Certifying the spin gap of a C₁₂H₁₂ hydrocarbon with one square in the Pariser–Parr–Pople model

The molecule is C₁₂H₁₂, with the SMILES C=CC=CC1=CC(C=CC=C)=C1. Its 12 carbons, numbered in that order, have one π orbital each, and the 12 bonds are 1–2–…–11, 5–12 and 7–12. The Hamiltonian is H = −Σ tᵢⱼhᵢⱼ + U Σ nᵢ↑nᵢ↓ + Σ Vᵢⱼ(nᵢ − 1)(nⱼ − 1), where hᵢⱼ = Σσ (c†ᵢσ cⱼσ + h.c.) hops along a bond. The hopping tᵢⱼ is 2.6 eV on 1–2, 3–4, 8–9 and 10–11, 2.2 eV on 2–3, 4–5, 7–8 and 9–10, and 2.4 eV on the other bonds, with U = 11.13 eV. The geometry is idealized as flat, with bonds of 1.4 Å, regular rings, radial bonds from the rings and 120° angles in the chains; 1–2–3–4, 2–3–4–5, 3–4–5–6, 12–7–8–9, 7–8–9–10 and 8–9–10–11 are trans. The last sum has each pair of atoms once. At r Å apart, Vᵢⱼ is the Mataga–Nishimoto form U/(1 + Ur/14.4) rounded to 0.01 eV, which at the shortest distances gives 5.35 eV at 1.40 Å, 4.40 eV at 1.98 Å and 3.87 eV at 2.425 Å.

For 12 π electrons in this finite lattice model, E(S) is the lowest energy with total spin S. Which spin lies lowest, and by how much?

Bounds are rounded outwards (lower ones down, upper ones up). Gaps and ratios come from the rounded numbers.

The Hückel levels are ±5.461, ±4.162, ±3.724, ±2.425, ±1.595 and 0 (twice) eV, so 12 free electrons leave an open shell, with two in the two orbitals at 0 eV. Atoms 1, 3, 5, 7, 9 and 11 form one sublattice, against six in the other, so Ovchinnikov's rule suggests S = 0. The table has the first four of the seven possible spins.

S | multiplets | free electrons | E(S) ≤ (Lanczos vector)
0 | 226,512 | −34.73 | −21.393
1 | 382,239 | −34.73 | −20.995
2 | 196,625 | −31.54 | −18.775
3 | 44,044 | −26.69 | −15.791

The trial states suggest Δ = E(1) − E(0) ≈ 0.398 eV, but a positive lower bound on Δ needs a lower bound on E(1) above −21.393 eV. We minimize ⟨H⟩ over moments for which ⟨A†B⟩ is a positive semidefinite matrix, and verify the dual solution in interval arithmetic. The sector enters as ⟨A†Z⟩ = 0 for Z = Σnᵢ − 12 and the total Sᶻ − S and S⁺, which annihilate a multiplet's top state. Moments are averaged over particle–hole conjugation and the symmetry (1↔11, 2↔10, 3↔9, 4↔8, 5↔7, 6↔12). Rung 0 draws A and B from 1, cᵢσ, nᵢ, nᵢ↑nᵢ↓, cᵢ↑cᵢ↓ and the spins Sᵢ, and each later rung adds a family, all together with adjoints, spin-rotated images and i ↔ j.

rung | added | moments | seconds | E(0) ≥ | E(1) ≥ | Δ ≥ | Δ ≤
0 | – | 168 and 294 | 0.3 | −34.735 | −34.735 | −13.342 | 13.740
1 | nᵢ↓cᵢ↑ on the 12 atoms | 216 and 396 | 0.5 | −24.894 | −24.285 | −2.892 | 3.899
2 | c†ᵢσ cⱼσ′ and cᵢσ cⱼσ′ on the 12 bonds | 465 and 976 | 2.5 | −23.304 | −22.435 | −1.042 | 2.309
3 | Sᶻᵢcⱼ↑ + S⁻ᵢcⱼ↓ on the 12 bonds | 637 and 1326 | 4.3 | −22.176 | −21.796 | −0.403 | 1.181
4 | nᵢcⱼ↑ on the 12 bonds | 913 and 1889 | 11 | −22.058 | −21.635 | −0.242 | 1.063
5 | c†ⱼ↓cᵢ↑cᵢ↓ on the 12 bonds | 1293 and 2660 | 24 | −21.953 | −21.538 | −0.145 | 0.958
6 | Sᶻᵢcₖ↑ + S⁻ᵢcₖ↓ on the 12 pairs i, k two bonds apart | 1765 and 3670 | 54 | −21.761 | −21.405 | −0.012 | 0.766

No rung proves Δ > 0: the last leaves 0.410 eV between the bounds on E(1), which is 1.0 times the expected gap. The differences of each rung's two lower bounds, 0.609, 0.869, 0.380, 0.423, 0.415 and 0.356 eV from rung 1 on, are only estimates. At rung 4, a rotation-invariant mixture with only ⟨S²⟩ ≥ 2 has 913 moments and gives E(1) ≥ −22.059 eV, a loss of 0.424 eV. Keeping Sᶻ = 1 but dropping the condition on S⁺ gives −21.636 eV, a loss of 0.001 eV.

Some uncertified moments at rung 6, beside the symmetry-averaged trial states', are:

moment | S = 0, optimum | S = 0, trial | S = 1, optimum | S = 1, trial
⟨Sᶻ₁⟩ | 0.000 | 0.000 | 0.084 | 0.065
⟨Sᶻ₂⟩ | 0.000 | 0.000 | −0.025 | −0.032
⟨Sᶻ₃⟩ | 0.000 | 0.000 | 0.106 | 0.111
⟨Sᶻ₄⟩ | 0.000 | 0.000 | −0.027 | −0.050
⟨Sᶻ₅⟩ | 0.000 | 0.000 | 0.108 | 0.151
⟨Sᶻ₆⟩ | 0.000 | 0.000 | 0.253 | 0.255
⟨h₁₂⟩ | 1.579 | 1.631 | 1.553 | 1.618
⟨h₂₃⟩ | 0.753 | 0.678 | 0.781 | 0.698
⟨h₃₄⟩ | 1.434 | 1.490 | 1.379 | 1.450
⟨h₄₅⟩ | 0.851 | 0.773 | 0.906 | 0.822
⟨h₅₆⟩ | 0.874 | 0.865 | 0.873 | 0.876
⟨h₅,₁₂⟩ | 0.889 | 0.878 | 0.876 | 0.877
electrons per orbital at −2.425 | 1.848 | 1.819 | 1.847 | 1.833
electrons per orbital at −1.595 | 1.788 | 1.799 | 1.748 | 1.787
electrons per orbital at 0.000 | 1.000 | 1.000 | 1.000 | 1.000
electrons per orbital at 1.595 | 0.212 | 0.201 | 0.251 | 0.213